Exactly solvable pieces for the spin-3/2 Heisenberg model on the checkerboard lattice, J = (1, 1)

Spins 3/2 sit on the infinite checkerboard lattice (a square lattice with both diagonals in every other square). Its 2D cell has two sites (A1, A2), and A2(1,0) is A2 shifted by (1,0) cells. Each cell's six bonds form two symmetry classes:
class 1, J₁ = 1: A1–A2, A1–A2(1,0), A1–A2(0,1), A1–A2(1,1) (making a connected net)
class 2, J₂ = 1: A1–A1(0,1), A2–A2(1,0) (making chains)
H = Σ J Sᵢ·Sⱼ counts each bond once, with ħ = 1. Bound the ground-state energy per site, e.

Decimal bounds are rounded outwards (lower ones down, upper ones up). Gaps and percentages come from the printed numbers.

Let cₖ be the mean of ⟨S·S⟩ over class k. The classes have 2 and 1 bonds per site, so e = 2c₁ + c₂. An operator inequality on a small piece, averaged over its symmetry copies, constrains c₁ and c₂ in any state. Minimizing e under such constraints gives a lower bound. A piece's sites are numbered as listed, and a sum of spins shares its letter with its quantum number.

Single bonds allow −15/4 ≤ c₁, c₂ ≤ 9/4, so e ≥ −45/4, with the optimum c = (−15/4, −15/4).

Stars.
(a) On the six-arm star {A1, A2, A1(0,1), A1(0,−1), A2(1,0), A2(0,1), A2(1,1)}, K = S₂+…+S₇ and T = S₁+K give S₁·K = (1/2)T(T+1) − (1/2)K(K+1) − 15/8, with minimum −15 at (K, T) = (9, 15/2) (next −27/2 at (8, 13/2), then −12 at (7, 11/2)). Its bonds 1–2, 1–5, 1–6, 1–7 (class 1) and 1–3, 1–4 (class 2) give 4c₁ + 2c₂ ≥ −15, which the last optimum's −45/2 violates.
By (a), e = (1/2)(4c₁ + 2c₂) ≥ −15/2, now at c = (−21/8, −9/4).

Simplices.
(b) On the tetrahedron {A1, A2, A1(0,−1), A2(1,0)}, T = S₁+S₂+S₃+S₄ gives S₁·S₂ + S₁·S₃ + S₁·S₄ + S₂·S₃ + S₂·S₄ + S₃·S₄ = (1/2)T(T+1) − 15/2, with minimum −15/2 at T = 0 (next −13/2 at 1, then −9/2 at 2). Its bonds 1–2, 1–4, 2–3, 3–4 (class 1) and 1–3, 2–4 (class 2) give 4c₁ + 2c₂ ≥ −15/2, which the last optimum's −15 violates.
By (b), e = (1/2)(4c₁ + 2c₂) ≥ −15/4, now at c = (−21/8, 3/2).

Complete multipartite pieces.
(c) On the square {A1, A2, A1(0,−1), A2(1,0)} (opposite corners first), K = S₁+S₂, L = S₃+S₄ and T = K+L give K·L = (1/2)T(T+1) − (1/2)L(L+1) − (1/2)K(K+1), with minimum −12 at (K, L, T) = (3, 3, 0) (next −11 at (3, 3, 1)). Its bonds 1–4, 2–3 (class 1) and 1–3, 2–4 (class 2) give 2c₁ + 2c₂ ≥ −12, which the last optimum's −9/4 satisfies.
They gain nothing, as c = (−21/8, 3/2) still satisfies both inequalities kept for these pieces. The other is 4c₁ ≥ −12, from equal weights on the square {A1, A1(1,0), A2(1,0), A2(1,1)} (opposite corners first).

Pieces with weighted inner bonds.
(d) On the 7-site piece {A1, A2, A1(0,−1), A2(1,0), A1(0,1), A2(0,1), A2(1,1)}, K = S₂+S₃+S₄, L = S₅+S₆+S₇, M = K+L and T = S₁+M give 5S₁·M + 3(S₅·S₆ + S₅·S₇ + S₆·S₇) + 3(S₂·S₃ + S₂·S₄ + S₃·S₄) = (5/2)T(T+1) − (5/2)M(M+1) + (3/2)L(L+1) + (3/2)K(K+1) − 345/8, with minimum −105/2 at (K, L, M, T) = (3/2, 3/2, 3, 3/2), (3/2, 5/2, 4, 5/2) and (5/2, 5/2, 5, 7/2) (next −99/2), up to swapping like groups of sites. Its eight class-1 and four class-2 bonds, counted with their weights, give 32c₁ + 16c₂ ≥ −105/2, which the last optimum's −60 violates.
By (d), e = (1/16)(32c₁ + 16c₂) ≥ −105/32, now at c = (−159/64, 27/16).

Trial states give upper bounds.
Put A2 down and A1 up in every cell. Then 4 of 4 and 0 of 2 bonds are antiparallel, so c = (−9/4, 9/4) and e ≤ −9/4 = −2.25.
On each antiparallel bond, with i up and j down, now apply exp(−2iθ SˣᵢSʸⱼ), and write s = sin θ, u = cos θ. These gates commute, and a partner of spin S shortens a site's mean spin by u^(2S). Summing 2S over a site's partners gives m = 12. With g = uᵐ⁻¹, a gated bond's ⟨S·S⟩ is multiplied by gᵢgⱼ + s(gᵢ + gⱼ), and any other's by u^(2S) for each partner that its ends don't share:
  c₁ = −(9/4)u²² − (9/2)su¹¹
  c₂ = (9/4)u¹²
At s = 0.12, c ≈ (−2.41678, 2.06247) and e ≤ −2.7710.
Or isolate the square {A1, A1(1,0), A2(1,0), A2(1,1)}, repeated by (1,1) and (1,−1). Rotation-averaged ground states make all other bonds vanish. On {A1, A1(1,0), A2(1,0), A2(1,1)}, the levels are those of (c). So e ≤ (−12)/4 = −3.

Each row keeps the pieces above it, except in the last column. Gaps run from the exact fractions above to the −3 of the product of pieces, relative to its magnitude.
pieces added | inequalities kept for these pieces (the strongest for each left side) | e ≥ | gap | e ≥ from these and single bonds
single bonds | 4 | −11.2500 | 275% | −11.2500
stars | 6 | −7.5000 | 150% | −7.5000
simplices | 1 | −3.7500 | 25% | −3.7500
complete multipartite pieces | 2 | −3.7500 | 25% | −9.0000
pieces with weighted inner bonds | 85 | −3.2813 | 9.4% | −3.2813
The last column also rests on:
  for complete multipartite pieces, e = (1/2)(2c₁ + 2c₂) + (1/4)(4c₁) ≥ −6 − 3 = −9
Of the inequalities kept in all rows together, 89 aren't printed above, as no bound in the table needs them.

So −3.2813 ≤ e ≤ −3.0000. With e ≤ −3, single bonds and the lettered inequalities force −2.766 ≤ c₁ ≤ 0.375.

Varying J₂ alone also uses:
  2c₂ ≥ −6, from equal weights on the two-arm star {A1, A1(0,1), A1(0,−1)}
  8c₁ + 2c₂ ≥ −33/2, from weights 2 (1–2, 1–3, 1–4, 1–5) and 1 (2–3, 4–5) on the bow tie {A1, A2, A2(1,0), A2(0,1), A2(1,1)}
The bound is then a broken line:
J₂ | optimal c | e ≥
0 to 1/2 | (−21/8, 9/4) | −21/4 + (9/4)J₂
1/2 to 1 | (−159/64, 27/16) | −159/32 + (27/16)J₂
1 to 2 | (−9/64, −3) | −9/32 − 3J₂